The lowest band of a two-dimensional electron in a reversing magnetic field

H = −∂²/∂x² + (−i∂/∂y − A(x))² + V(x) acts in the continuum plane. The field B = A′ is 1 for x < 0, −1 for 0 < x < 2, 1 for 2 < x < 3 and 1 for x > 3, and A(0) = 0. V is 0.5 for 2 < x < 3, and otherwise 0. Enclose E, the bottom of the spectrum.

Bounds are rounded outwards (lower ones down, upper ones up), and the least values of G and the parabolas' minima are rounded down. Gaps come from the printed numbers.

Here A = x, −x, x − 4 and x − 4 in turn. For ψ = e^(iky)f(x), the potential for f is (A − k)² + V, with lowest level E(k). The commutator of the two velocities gives H ≥ B + V ≥ −1. Keeping some kinetic energy, H ≥ −0.9375∂²/∂x² + 0.25B + V, a potential with steps 0.25, −0.25, 0.75 and 0.25 whose spectrum starts above 0.142.

From above, take f = 15 + 2x − x² on −3 < x < 5, and 0 elsewhere.
x | ∫f² | ∫f′² | ∫Af² | ∫A²f²
−3 to 0 | 1503/5 | 84 | −2619/10 | 12069/35
0 to 2 | 7366/15 | 8/3 | −7366/15 | 68168/105
2 to 3 | 2813/15 | 28/3 | −2881/10 | 48077/105
3 to 5 | 1696/15 | 224/3 | −256/5 | 4384/105
The best k is ⟨A⟩ ≈ −1.0000, with energy 0.1563 + 1.3675 − 1.0000 + 0.0858 (the last from V), so E ≤ 0.610.

At k = −0.9, for any continuous F, expanding ∫(f′ + Ff)² ≥ 0 bounds E(k) by the least of G = F′ − F² + (A + 0.9)² + V.
x | F | G | least
below −1.5 | 0.32 + 0.8x | 1.5076 + 1.288x + 0.36x² | 0.355
−1.5 to −1 | 0.26 + 0.76x | 1.5024 + 1.4048x + 0.4224x² | 0.345
−1 to −0.5 | 0.1 + 0.6x | 1.4 + 1.68x + 0.64x² | 0.360
−0.5 to 0 | −0.08 + 0.24x | 1.0436 + 1.8384x + 0.9424x² | 0.360
0 to 0.5 | −0.08 + 0.2x | 1.0036 − 1.768x + 0.96x² | 0.359
0.5 to 1 | −0.18 + 0.4x | 1.1776 − 1.656x + 0.84x² | 0.361
1 to 1.5 | −0.18 + 0.4x | 1.1776 − 1.656x + 0.84x² | 0.361
1.5 to 2 | 0.18 + 0.16x | 0.9376 − 1.8576x + 0.9744x² | 0.343
2 to 2.5 | 1.38 − 0.44x | 7.7656 − 4.9856x + 0.8064x² | 0.341
2.5 to 3 | 0.58 − 0.12x | 9.6536 − 6.0608x + 0.9856x² | 0.341
above 3 | −2.18 + 0.8x | 5.6576 − 2.712x + 0.36x² | 0.550
So E(−0.9) ≥ 0.341, against an uncertified estimate of 0.543.

Outside −4.5 ≤ k ≤ 2.5, |A − k| ≥ 2.5 for 0 ≤ x ≤ 3. Any zero of A − k then has 2.5 magnetic lengths of uniform field on each side. Cut out with Neumann ends, that oscillator starts above 0.98|B|, and the potential is higher everywhere else, so E(k) ≥ 0.98. In between, E(k) − k² is a minimum of functions linear in k, so it's concave and lies above its chords. Fine step potentials bound E(k) at each node:
k | E(k) ≥ | parabola below E back to the last node (rounded) | its minimum
−4.5 | 0.999 | – | –
−3.6 | 0.999 | k² + 8.1000k + 17.1990 | 0.796 at −4.05
−2.7 | 0.999 | k² + 6.3000k + 10.7190 | 0.796 at −3.15
−1.7 | 0.841 | k² + 4.2420k + 5.1624 | 0.663 at −2.12
−1.1 | 0.569 | k² + 2.3467k + 1.9403 | 0.563 at −1.17
−1 | 0.551 | k² + 1.9200k + 1.4710 | 0.551 at −1
−0.88 | 0.542 | k² + 1.8050k + 1.3560 | 0.541 at −0.90
−0.8 | 0.543 | k² + 1.6925k + 1.2570 | 0.540 at −0.846
−0.7 | 0.553 | k² + 1.6000k + 1.1830 | 0.543 at −0.8
−0.3 | 0.715 | k² + 1.4050k + 1.0465 | 0.553 at −0.7
0.7 | 1.003 | k² − 0.1120k + 0.5914 | 0.588 at 0.06
1.6 | 1.000 | k² − 2.30333k + 2.12533 | 0.798 at 1.15
2.5 | 0.999 | k² − 4.1011111k + 5.0017778 | 0.796 at 2.05
The weakest stretch, −0.88 to −0.8, gives E ≥ 0.540.

Finite elements at k = −0.852 give E ≤ 0.542037. Adding nodes where the bound is weakest, with each E(k) bounded to five places:
nodes | weakest k | lower | gap/max abs(B) | seconds
2 | −1.00 | −12 | 13 | 0.9
4 | 0.69 | −2.3 | 2.8 | 1
7 | −3.60 | 0.18 | 0.36 | 2
11 | −0.88 | 0.5371 | 0.0049 | 4
16 | −0.90 | 0.541956 | 8.1e-5 | 5
With 16 nodes, the parabolas stay above the unrounded upper bound outside [−1, −0.8], so any minimizing k lies there.

At k = −0.852, ⟨x⟩ ≈ 0.41, ⟨(A − k)²⟩ ≈ 0.314 and E″ ≈ 0.96, and the regions hold 0.3961, 0.4969, 0.0686 and 0.0384 of the state (uncertified). The band dips at least 0.457 below the bulk Landau level 1.